A stack of four layers of electrons

Fermions with the Coulomb interaction fill parallel planes, each with density 1/(πr_s²) and a neutralizing background in that plane, with no tunnelling. In Hartree units, we bound the ground-state energy per particle, ε, for d = 15, 40 and 80.

Layer | Height z | Charge | r_s | Flavours | Principal masses
1 | 0 | −1 | 60 | 6 | 2
2 | d | −1 | 40 | 2 | 2, 10
3 | 2d | −1 | 60 | 4 | 5, 45
4 | 4d | −1 | 40 | 2 | 1, 5

Bounds on ε are rounded outwards (lower ones down, upper ones up). Gaps and the trial's gain come from the printed numbers.

A layer with ν flavours has kinetic energy at least t = 1/(ν m r_s²), and its Fermi sea has the exchange energy −8/(3π√ν r_s), with m the masses' geometric mean and exchange reduced by the ellipse. From above, each layer is independently a sea, a polarized sea or a crystal (a polarized determinant of Gaussians on a triangular lattice). Let x be its share of the particles.

Layer | Share x | t | Exchange | Best state | Kinetic | Potential
1 | 4/26 | 0.0000231 | −0.00578 | crystal | 0.000728 | −0.01777
2 | 9/26 | 0.0000699 | −0.0144 | crystal | 0.000983 | −0.02666
3 | 4/26 | 0.00000463 | −0.00657 | crystal | 0.000316 | −0.01810
4 | 9/26 | 0.000140 | −0.0144 | crystal | 0.00143 | −0.02627
So Σxt = 0.00008 and ε ≤ −0.0228.

From below (Onsager, Lieb–Narnhofer), smear each charge of layer i, and its background, over a ball of radius Rᵢ, and let zᵢⱼ be the layers' distances. By Newton's theorem that can only lower repulsion. The smeared energy is positive, once the self-energies 3x/(5R) are added. A sheet's potential is −2πn|z|, so unsmearing the backgrounds costs xᵢ⟨|zᵢⱼ + h − h′| − zᵢⱼ⟩/r_s,j² for each ordered pair of layers, h and h′ being heights in their balls. Within a layer that's 18xR/(35r_s²). For hollow shells 3/5 and 18/35 become 1/2 and 2/3.

d = 15 | 1 | 2 | 3 | 4
R | 36 | 32 | 32 | 38
R/r_s | 0.60 | 0.80 | 0.53 | 0.95
self-energy | 0.00256 | 0.00649 | 0.00288 | 0.00547
own background | 0.00079 | 0.00356 | 0.00070 | 0.00423
The overlap 1–2 (36 + 32 > 15) costs 0.00122, 2–3 (32 + 32 > 15) costs 0.00106, 3–4 (32 + 38 > 30) costs 0.00032, 1–3 (36 + 32 > 30) costs 0.00013 and 2–4 (32 + 38 > 45) costs 0.00008. The remaining overlap 1–4 costs less than 0.00001. So ε ≥ 0.00008 − 0.01740 − 0.00928 − 0.00282, which certifies −0.0295.

d = 40 | 1 | 2 | 3 | 4
R | 48 | 38 | 48 | 43
R/r_s | 0.80 | 0.95 | 0.80 | 1.1
self-energy | 0.00192 | 0.00547 | 0.00192 | 0.00483
own background | 0.00105 | 0.00423 | 0.00105 | 0.00478
The overlap 1–2 (48 + 38 > 40) costs 0.00030 and 2–3 (38 + 48 > 40) costs 0.00030. The remaining overlaps 1–3 and 3–4 together cost less than 0.00001. So ε ≥ 0.00008 − 0.01414 − 0.01111 − 0.00061, which certifies −0.0258.

d = 80 | 1 | 2 | 3 | 4
R | 63 | 43 | 63 | 43
R/r_s | 1.1 | 1.1 | 1.1 | 1.1
self-energy | 0.00147 | 0.00483 | 0.00147 | 0.00483
own background | 0.00138 | 0.00478 | 0.00138 | 0.00478
The overlaps 1–2 and 2–3 together cost 0.00002. So ε ≥ 0.00008 − 0.01260 − 0.01232 − 0.00002, which certifies −0.0249.

ε ≥ | d = 15 | d = 40 | d = 80
equal shells | −0.0309 (R = 28) | −0.0270 (R = 34) | −0.0263 (R = 38)
unequal shells | −0.0308 | −0.0269 | −0.0259
unequal balls | −0.0295 | −0.0258 | −0.0249
best gap/0.0229, the trial's gain over Σxt | 29% | 13% | 9.2%